Sums of squares for a spin-½ chain with XYY and Z terms

Each site n ∈ ℤ has a spin ½, with Pauli matrices Xₙ, Yₙ, Zₙ, and

H = Σₙ [−XₙYₙ₊₁Yₙ₊₂ − 2 Zₙ].

Bound the ground-state energy per site, e, by writing H as a constant plus squares.

Bounds are rounded outwards (lower ones down, upper ones up), but values after ≈ are rounded to the nearest. Gaps come from the printed numbers.

Term by term, e ≥ −3. Anticommuting terms do better, with a term shared among its translates where that helps: (−(1/3)X₁Y₂Y₃ − (1/3)X₂Y₃Y₄ − (1/3)X₃Y₄Y₅ − 2Z₃)² = 13/3, so e ≥ −√(13/3) ≥ −2.082.

A square A†A has a nonnegative mean, and a Pauli string's lies in [−1, 1]. Write ≃ for equality once summed over translates.
A = 6 − 6Z₃ − X₁Y₂Y₃ − X₂Y₃Y₄ − X₃Y₄Y₅ has A†A = 75 − 72Z₃ − 12X₁Y₂Y₃ − 12X₂Y₃Y₄ − 12X₃Y₄Y₅ ≃ 75 − 72Z₁ − 36X₁Y₂Y₃.
The summand of H is then ≃ (1/36) A†A − 25/12, so e ≥ −25/12 ≈ −2.0833. That does no better than the anticommuting sets.

Matrix-product states of bond dimension χ give e ≤ −2.040 (χ = 2), −2.080636 (χ = 4) and −2.080643 (χ = 8 to 32). The best product state found has −2.000000, which puts the correlation energy at about 0.080643. Gaps to −2.080643 below are fractions of that.

A semidefinite program finds the best squares built from all strings, of limited length, in a window of sites, with leftover terms of H bounded by their size:

most factors | most sites spanned | window | strings | e ≥ | gap | time
1 | 1 | 4 | 13 | −3 | 11× | 0.01 s
1 | 1 | 12 | 37 | −3 | 11× | 0.01 s
2 | 2 | 4 | 40 | −2.097 | 20% | 0.02 s
2 | 2 | 10 | 112 | −2.0836 | 3.7% | 0.05 s
2 | 3 | 6 | 100 | −2.0820 | 1.7% | 0.04 s
3 | 3 | 4 | 112 | −2.0835 | 3.5% | 0.03 s
3 | 3 | 6 | 208 | −2.0817 | 1.3% | 0.1 s
2 | 3 | 10 | 184 | −2.08115 | 0.63% | 0.1 s
3 | 3 | 8 | 304 | −2.080702 | 0.073% | 0.7 s
3 | 3 | 12 | 496 | −2.080680 | 0.046% | 5 s
3 | 4 | 6 | 397 | −2.0817 | 1.3% | 0.5 s
4 | 4 | 6 | 640 | −2.0817 | 1.3% | 2 s

So −2.080680 ≤ e ≤ −2.080643. The lower bound comes from the row (3, 3, 12), by a separate certificate that is not printed. The row (2, 3, 10) falls from −2.08115 to −2.0824 when the squares may not use XₙYₙ₊₁ anywhere, −2.0822 without YₙXₙ₊₁, −2.0821 without YₙYₙ₊₁, −2.0821 without XₙXₙ₊₁, −2.0820 without Yₙ, −2.0818 without Xₙ, −2.08128 without ZₙYₙ₊₁ and −2.08125 without XₙZₙ₊₁. Other strings, which it uses no more than these, were not tested.

uncertified mean | best row's optimum | trial state
XₙYₙ₊₁Yₙ₊₂ | 0.156 | 0.156
Zₙ | 0.962 | 0.962